One electron on the bare nuclei of C₃H₈OSi (SMILES O=CCC[SiH3])

The 13 nuclei of C₃H₈OSi are fixed by this idealized Z-matrix, in bohr and degrees:
O1
C2 O1 2.3
C3 C2 2.85 O1 125
C4 C3 2.9 C2 114 O1 −5
Si5 C4 3.55 C3 116 C2 −75
H6 C2 2.1 O1 120 C3 180
H7 C3 2.05 C2 108 O1 −130
H8 C3 2.05 C2 106 O1 115
H9 C4 2.05 C3 108 C2 165
H10 C4 2.05 C3 110 C2 50
H11 Si5 2.8 C4 109 C3 −60
H12 Si5 2.8 C4 110 C3 180
H13 Si5 2.8 C4 112 C3 60
One nonrelativistic electron in ℝ³ has H = −½Δ − Σ Zᵢ/rᵢ in atomic units. We enclose the deepest levels of this ion, C₃H₈OSi⁴⁷⁺.

Bounds are rounded outwards (lower ones down, upper ones up). Percentages come from the printed numbers.

Near a nucleus Z, the other 12 attract by Φ + U₁ + U₂ + …, where the multipole Uₗ has the angular mean square (Mₗrˡ)²/(2l+1), so M₁ is the field. Its 1s level should be near e = −Z²/2 − Φ. Distances are shown rounded, but all sums use them unrounded.
O1: Φ = 6/2.3 + 6/4.58 + 6/5.41 + 14/6.65 + 1/3.81 + 1/5.93 + 1/5.74 + 1/7.36 + 1/5.07 + 1/8.46 + 1/8.69 + 1/5.69 ≈ 8.482, so e ≈ −40.482. The fields, 1.1 from C2, 0.32 from Si5, 0.29 from C3, 0.21 from C4 and 8 more, combine to M₁ = 1.80; M₂ = 0.526 and M₃ = 0.216.
Si5: Φ = 8/6.65 + 6/6.65 + 6/5.48 + 6/3.55 + 1/8.44 + 1/5.74 + 1/7.23 + 1/4.59 + 1/4.66 + 3×1/2.8 ≈ 6.825, so e ≈ −104.825. The fields, 0.48 from C4, 0.20 from C3, 0.18 from O1, 0.14 from C2 and 8 more, combine to M₁ = 0.912; M₂ = 0.152 and M₃ = 0.070.

Cutting space into disjoint balls and their exterior, with Neumann conditions, lowers every level. For a nucleus alone in a ball of radius d, the slopes of hydrogen's regular s and p solutions at Zd give floors, in units of Z²: Si (d = 1) has its first two levels above −0.501×196 and −0.127×196; O (d = 1) has its first two levels above −0.501×64 and −0.159×64; C (d = 0.7) has no level under −0.522×36; H (d = 0.6) has no level under −2.557. In Si5's ball the others attract by at most Σ Z/(distance − 1) ≈ 8/5.65 + 6/5.65 + 6/4.48 + 6/2.55 + 1/7.44 + 1/4.74 + 1/6.23 + 1/3.59 + 1/3.66 + 3×1/1.8, which rounds up to 8.9. The exterior's potential is harmonic, so it is lowest on some ball's surface. For each ball, here are that attraction, the floors under its first two levels, and the floor under the potential on its surface.
ball | others | first | second | surface
O1 | 11.8 | −43.9 | −22.0 | −19.8
C2 | 13.8 | −32.6 | – | −22.4
C3 | 13.4 | −32.2 | – | −22.0
C4 | 13.7 | −32.5 | – | −22.3
Si5 | 8.9 | −107.1 | −33.8 | −22.9
H10 (the worst H) | 14.0 | −16.6 | – | −15.7
So at most 2 levels lie under ρ = −33.8, set by Si5's second level, and the ground energy is at least −107.1, against −1152 for the united atom. The balls tried give no ρ a full hartree above the 1s levels of C, so those aren't enclosed.

With that count, Temple's lower bound lies about σ²/(−33.8 − e) under the energy of a trial function with variance σ². A plain 1s has σ² ≈ M₁²/Z² + 9M₂²/2Z⁴ + 45M₃²/Z⁶. The factor 1 + Σ Uₗ(1/(lZ²) + r/((l+1)Z)), over l ≤ L, cancels those multipoles and gains about 9M₁²/4Z⁴ + 15M₂²/2Z⁶ + 525M₃²/8Z⁸.
O1: σ² ≈ 1.80²/64 + 0.526²/910 + 0.216²/5825 ≈ 0.051, and with every remainder bounded it is at most 0.052, costing 0.052/6.68 = 0.0078. Polarizing gains 0.0018 + 7.9×10⁻⁶ + 1.8×10⁻⁷, and leaves σ² ≤ 0.00044, 3.8×10⁻⁵, 2.6×10⁻⁵ for L = 1, 2, 3.
Si5: σ² ≈ 0.912²/196 + 0.152²/8537 + 0.070²/167323 ≈ 0.0042, and with every remainder bounded it is at most 0.0043, costing 0.0043/71.0 = 6.1×10⁻⁵. Polarizing gains 4.9×10⁻⁵ + 2.3×10⁻⁸ + 2.2×10⁻¹⁰, and leaves σ² ≤ 3.1×10⁻⁶, 4.8×10⁻⁸, 1.8×10⁻⁸ for L = 1, 2, 3.

Lehmann's method treats the 2 functions together: if (H−λ)(H−ρ) is negative on the span of m of them, m levels lie between λ and ρ. Terms between sites are bounded by Cauchy–Schwarz. This and Ritz's upper bounds take 0.2 s of interval arithmetic. The table has each level's enclosure without polarization, its widths before rounding as L grows, and the best enclosure.
level | near | L=0 | widths at L=1, 2, 3 | best | width/Φ
1 | Si5 | [−104.825269, −104.825208] | 4×10⁻⁸, 7×10⁻¹⁰, 2×10⁻¹⁰ | [−104.825256854, −104.825256853] | 1×10⁻⁸%
2 | O1 | [−40.4894, −40.4816] | 7×10⁻⁵, 5×10⁻⁶, 3×10⁻⁶ | [−40.483494, −40.483489] | 6×10⁻⁵%

To more digits O1's e is in [−40.4816902, −40.4816901], so level 2 lies between 0.00179 and 0.00181 below it. The balls' −107.1 was 2.2% too low.